Bounds on the spin states of a ligand-bridged pair of spin-3/2 ions, with a hole

The cluster has seven orbitals and seven electrons, with model parameters in eV:
- ions A and B: orbitals d₁, d₂ and d₃ at ε = −3.8; U = 4, J = 0.8
- ligand L: orbital p at ε = −3; U = 3
Each atom has Σ εᵢnᵢ + U Σ nᵢ↑nᵢ↓, plus Kanamori's (U − 5J/2)nᵢnⱼ − 2J Sᵢ·Sⱼ + J(c†ᵢ↑c†ᵢ↓cⱼ↓cⱼ↑ + h.c.) for each pair of its orbitals. The hopping −t Σσ (c†ᵢσ cⱼσ + h.c.) has t = 1 for A(d₁)–L(p) and B(d₁)–L(p).

E(S) is this finite model's lowest energy with total spin S, measured from −16.2 eV, the rounded minimum without hopping. Which spin is lowest, and how much of the Hilbert space does a proof need?

Bounds are rounded outwards (lower ones down, upper ones up, after a tiny safety margin that can shift even round values). Unless stated otherwise, differences and percentages come from the printed numbers, and those marked ≤ are rounded up.

Write n(s) for an atom with n electrons and spin s. The atomic multiplets used below are
- A and B: 2(1) at −6; 2(0) at −4.4; 3(3/2) at −6.6; 3(1/2) at −4.2; 4(1) at −1.6; 4(0) at 0
- L: 0(0) at 0; 1(1/2) at −3; 2(0) at −3

Sort the states of spin S into classes by the multiplet on each atom, merging classes that differ by a symmetry of the bond pattern. If a state's parts have lengths xₖ, then ⟨H⟩ ≥ Σ fₖxₖ² − 2Σ τₖₗxₖxₗ, where fₖ is class k's atomic energy and τₖₗ, for l < k, is the norm of the hopping between two classes. So this comparison matrix's lowest eigenvalue bounds E(S) from below. H also conserves the parity of the electron count in each of {A(d₁), L(p), B(d₁)}, A(d₂), A(d₃), B(d₂) and B(d₃), so each parity sector can have its own matrix, and E(S) is at least the least of their bounds. Numerically a lowest state lies in (odd, odd, odd, odd, odd) for S = 1/2 and 5/2. There the matrix has 13 classes for S = 1/2 and five classes for S = 5/2.

class | A L B | f | τ to earlier rows, S = 1/2 | τ to earlier rows, S = 5/2 | x² at the bound, S = 5/2 | true weight
1 | 3(3/2) 1(1/2) 3(3/2) | 0 | – | – | 0.550 | 0.550
2 | 3(3/2) 2(0) 2(1) | 0.6 | 1.29 to 1 | 1.53 to 1 | 0.393 | 0.393
3 | 3(3/2) 1(1/2) 3(1/2) | 2.4 | 0.816 to 2 | 0.816 to 2 | 0.025 | 0.025
4 | 3(1/2) 2(0) 2(1) | 3 | 1.15 to 3 | no such state | – | –
5 | 3(1/2) 2(0) 2(0) | 4.6 | – | no such state | – | –
6 | 3(1/2) 1(1/2) 3(1/2) | 4.8 | 1.00 to 4, 1.73 to 5 | no such state | – | –
7 | 4(1) 1(1/2) 2(1) | 5.6 | 1.00 to 2, 1.00 to 4 | 1.00 to 2 | 0.012 | 0.012
8 | 4(0) 1(1/2) 2(1) | 7.2 | 1.00 to 4 | no such state | – | –
9 | 4(1) 1(1/2) 2(0) | 7.2 | 1.00 to 5 | no such state | – | –
10 | 4(1) 0(0) 3(3/2) | 8 | 1.29 to 1, 0.816 to 3, 1.00 to 7 | 1.53 to 1, 0.816 to 3, 1.00 to 7 | 0.020 | 0.020
11 | 4(0) 1(1/2) 2(0) | 8.8 | 1.00 to 5 | no such state | – | –
12 | 4(1) 0(0) 3(1/2) | 10.4 | 1.15 to 3, 1.00 to 6, 1.00 to 7, 1.00 to 9 | no such state | – | –
13 | 4(0) 0(0) 3(1/2) | 12 | 1.73 to 6, 1.00 to 8, 1.00 to 11 | no such state | – | –

With their entries unrounded, the matrices' lowest eigenvalues are at least −1.3544 and −1.5846. Next, keep all states below a cut in f. Alone they give an upper bound. Keeping their coupling to the rest, whose own block is replaced by floors from its comparison matrix, gives a lower bound. For S = 5/2 the cuts keep 8, 18, 42, 48 and 48 of 48 states. The last row is a verified diagonalization, and the others took 3.6 s in all.

method | E(1/2) | E(3/2) | E(5/2) | E(7/2)
classes by charge alone | ≥ −1.814 | ≥ −1.814 | ≥ −1.725 | ≥ −0.001
classes by multiplet | ≥ −1.434 | ≥ −1.641 | ≥ −1.639 | ≥ −0.001
classes by multiplet and parity | ≥ −1.355 | ≥ −1.528 | ≥ −1.585 | ≥ −0.001
cut at 1 eV | [−1.355, −1.025] | [−1.528, −1.145] | [−1.585, −1.256] | [−0.001, 0.001]
cut at 3 eV | [−1.355, −1.102] | [−1.528, −1.221] | [−1.585, −1.331] | [−0.001, 0.001]
cut at 6 eV | [−1.321, −1.173] | [−1.459, −1.288] | [−1.585, −1.393] | [−0.001, 0.001]
cut at 10 eV | [−1.321, −1.313] | [−1.459, −1.454] | [−1.585, −1.584] | [−0.001, 0.001]
cut at 16 eV | [−1.321, −1.320] | [−1.459, −1.458] | [−1.585, −1.584] | [−0.001, 0.001]
all states | [−1.3209, −1.3208] | [−1.4587, −1.4586] | [−1.5846, −1.5845] | [−0.0001, 0.0001]

For S = 5/2 the multiplet bound in the sector shown is tight to 10⁻⁶ eV before rounding. The ground state is a sextet, and the quartet is 125.8 to 126.0 meV higher. Given its upper bound, the rows down to classes by multiplet and parity already exclude the other spins shown.

With every hopping scaled, the bound by multiplet and parity and a numerical eigenvector give these brackets.

factor | E(1/2) | E(3/2) | E(5/2) | E(7/2) | width/|E(5/2)|
0.25 | [−0.15669, −0.15642] | [−0.18220, −0.18190] | [−0.20618, −0.20617] | [−0.00001, 0.00001] | ≤0.01%
0.5 | [−0.4859, −0.4827] | [−0.5517, −0.5467] | [−0.60624, −0.60623] | [−0.00001, 0.00001] | ≤0.01%
1.5 | [−2.435, −2.309] | [−2.777, −2.510] | [−2.69140, −2.69139] | [−0.00001, 0.00001] | ≤0.01%
2 | [−3.704, −3.407] | [−4.253, −3.655] | [−3.87915, −3.87914] | [−0.00001, 0.00001] | ≤0.01%